Completing the square for a quadratic-plus-sextic potential in five dimensions

(a) A particle in five dimensions has H = −∇² + V with V = r⁶/2 + r²/2 (ħ²/2m = 1). E₀ is its lowest energy. Bound E₀ from below by factorizing H, and from above by a trial state.
(b) E₀ is its lowest energy with angular momentum ℓ = 1. The rest is as in (a).
(c) E₀ is its lowest energy with angular momentum ℓ = 2. The rest is as in (a).

Bounds are rounded outwards (lower ones down, upper ones up). Gaps, and the percentages by which bounds miss, come from the rounded numbers as printed.

(a) The ground state has no node, so work among radial states. Here ∇²ψ = ψ″ + 4ψ′/r, with weight r⁴.

For real W(r), integrating ‖ψ′ + Wψ‖² by parts gives H = A†A + U, with A = d/dr + W and U = V + div W − W², where div W = W′ + 4W/r (it is enough to treat ψ that vanish near r = 0). As A†A ≥ 0, E₀ ≥ inf U, and a number lies under U if the difference can be written with no negative term.

With W = ar, U = r⁶/2 + (1/2 − a²)r² + 5a, and inf U is largest near a = 1.82. For W = 2r,
  div W = 10 and W² = 4r²
  U = r⁶/2 − 7r²/2 + 10
  U − 32/5 = r⁶/2 − 7r²/2 + 18/5 = (r² − 3/2)²(r²/2 + 67/48) + (5/48)(r² − 21/10)² ≥ 0
so E₀ ≥ 32/5 = 6.4.

Upper bound. The mean energy of any trial state is at least E₀. The state ψ = e^(−ar²/2) has ⟨rⁿ⁺²⟩/⟨rⁿ⟩ = (n + 5)/(2a), and kinetic energy 5a/2. So ⟨H⟩ = 5a/2 + 315/(16a³) + 5/(4a), which has a minimum near a = 2.26, and a = 7/3 gives E₀ ≤ 35/6 + 1215/784 + 15/28 = 18625/2352 < 7.92.

A more flexible state does better. Take ψ = (1 + 6r²/5)φ with φ = e^(−3r²/2), so that ψ′/φ = −18r³/5 − 3r/5. Averaging over the normalized φ², ⟨rⁿ⁺²⟩/⟨rⁿ⟩ = (n + 5)/6, so ⟨r²⟩ = 5/6, ⟨r⁴⟩ = 35/36, ⟨r⁶⟩ = 35/24, ⟨r⁸⟩ = 385/144 and ⟨r¹⁰⟩ = 5005/864. Then
  norm = ⟨36r⁴/25 + 12r²/5 + 1⟩ = 7/5 + 2 + 1 = 22/5
  kinetic = ⟨324r⁶/25 + 108r⁴/25 + 9r²/25⟩ = 189/10 + 21/5 + 3/10 = 117/5
  potential = ⟨18r¹⁰/25 + 6r⁸/5 + 61r⁶/50 + 6r⁴/5 + r²/2⟩ = 1001/240 + 77/24 + 427/240 + 7/6 + 5/12 = 1289/120
and E₀ ≤ (117/5 + 1289/120)/(22/5) = 4097/528 < 7.76.

So 6.40 ≤ E₀ ≤ 7.76, a gap of 18% of the zero-point energy. Numerically (uncertified) E₀ ≈ 7.711. On the same scale the lower bound misses it by 17%, and the upper bounds 7.92 and 7.76 by 2.7% and 0.64%. In the numerical state, ⟨A†A⟩ makes up 12% of E₀ − 32/5 and ⟨U − 32/5⟩ the other 88%.

(b) Writing ψ = rYf(r), with Y a spherical harmonic, makes f a radial function in 7 dimensions, with ∇²f = f″ + 6f′/r and weight r⁶.

For real W(r), integrating ‖f′ + Wf‖² by parts gives H = A†A + U, with A = d/dr + W and U = V + div W − W², where div W = W′ + 6W/r (it is enough to treat f that vanish near r = 0).

With W = ar, U = r⁶/2 + (1/2 − a²)r² + 7a, and inf U is largest near a = 2.13. For W = 2r,
  div W = 14 and W² = 4r²
  U = r⁶/2 − 7r²/2 + 14
  U − 52/5 = r⁶/2 − 7r²/2 + 18/5 = (r² − 3/2)²(r²/2 + 67/48) + (5/48)(r² − 21/10)² ≥ 0
so E₀ ≥ 52/5 = 10.4.

Upper bound. The state f = e^(−ar²/2) has ⟨rⁿ⁺²⟩/⟨rⁿ⟩ = (n + 7)/(2a), and kinetic energy 7a/2. So ⟨H⟩ = 7a/2 + 693/(16a³) + 7/(4a), which has a minimum near a = 2.52, and a = 5/2 gives E₀ ≤ 35/4 + 693/250 + 7/10 = 6111/500 < 12.23.

A more flexible state does better. Take f = (1 + 2r²)φ with φ = e^(−7r²/4), so that f′/φ = r/2 − 7r³. Averaging over the normalized φ², ⟨rⁿ⁺²⟩/⟨rⁿ⟩ = (n + 7)/7, so ⟨r²⟩ = 1, ⟨r⁴⟩ = 9/7, ⟨r⁶⟩ = 99/49, ⟨r⁸⟩ = 1287/343 and ⟨r¹⁰⟩ = 19305/2401. Then
  norm = ⟨4r⁴ + 4r² + 1⟩ = 36/7 + 4 + 1 = 71/7
  kinetic = ⟨49r⁶ − 7r⁴ + r²/4⟩ = 99 − 9 + 1/4 = 361/4
  potential = ⟨2r¹⁰ + 2r⁸ + 5r⁶/2 + 2r⁴ + r²/2⟩ = 38610/2401 + 2574/343 + 495/98 + 18/7 + 1/2 = 76130/2401
and E₀ ≤ (361/4 + 76130/2401)/(71/7) < 12.03.

So 10.40 ≤ E₀ ≤ 12.03, a gap of 14% of the height above the bottom of the well. Numerically (uncertified) E₀ ≈ 11.965. On the same scale the lower bound misses it by 13%, and the upper bounds 12.23 and 12.03 by 2.2% and 0.54%. In the numerical state, ⟨A†A⟩ makes up 27% of E₀ − 52/5 and ⟨U − 52/5⟩ the other 73%.

(c) Writing ψ = r²Yf(r), with Y a spherical harmonic, makes f a radial function in 9 dimensions, with ∇²f = f″ + 8f′/r and weight r⁸.

For real W(r), integrating ‖f′ + Wf‖² by parts gives H = A†A + U, with A = d/dr + W and U = V + div W − W², where div W = W′ + 8W/r (it is enough to treat f that vanish near r = 0).

With W = ar, U = r⁶/2 + (1/2 − a²)r² + 9a, and inf U is largest near a = 2.40. For W = 5r/2,
  div W = 45/2 and W² = 25r²/4
  U = r⁶/2 − 23r²/4 + 45/2
  U − 119/8 = r⁶/2 − 23r²/4 + 61/8 = (r² − 2)²(r²/2 + 15/8) + (1/8)(r² − 1)² ≥ 0
so E₀ ≥ 119/8 > 14.87.

Upper bound. The state f = e^(−ar²/2) has ⟨rⁿ⁺²⟩/⟨rⁿ⟩ = (n + 9)/(2a), and kinetic energy 9a/2. So ⟨H⟩ = 9a/2 + 1287/(16a³) + 9/(4a), which has a minimum near a = 2.75, and a = 11/4 gives E₀ ≤ 99/8 + 468/121 + 9/11 = 16515/968 < 17.07.

A more flexible state does better. Take f = (1 + 7r²/3)φ with φ = e^(−7r²/4), so that f′/φ = 7r/6 − 49r³/6. Averaging over the normalized φ², ⟨rⁿ⁺²⟩/⟨rⁿ⟩ = (n + 9)/7, so ⟨r²⟩ = 9/7, ⟨r⁴⟩ = 99/49, ⟨r⁶⟩ = 1287/343, ⟨r⁸⟩ = 19305/2401 and ⟨r¹⁰⟩ = 328185/16807. Then
  norm = ⟨49r⁴/9 + 14r²/3 + 1⟩ = 11 + 6 + 1 = 18
  kinetic = ⟨2401r⁶/36 − 343r⁴/18 + 49r²/36⟩ = 1001/4 − 77/2 + 7/4 = 427/2
  potential = ⟨49r¹⁰/18 + 7r⁸/3 + 29r⁶/9 + 7r⁴/3 + r²/2⟩ = 36465/686 + 6435/343 + 4147/343 + 33/7 + 9/14 = 30652/343
and E₀ ≤ (427/2 + 30652/343)/18 = 23085/1372 < 16.83.

So 14.87 ≤ E₀ ≤ 16.83, a gap of 12% of the height above the bottom of the well. Numerically (uncertified) E₀ ≈ 16.753. On the same scale the lower bound misses it by 11%, and the upper bounds 17.07 and 16.83 by 1.9% and 0.46%. In the numerical state, ⟨A†A⟩ makes up 13% of E₀ − 119/8 and ⟨U − 119/8⟩ the other 87%.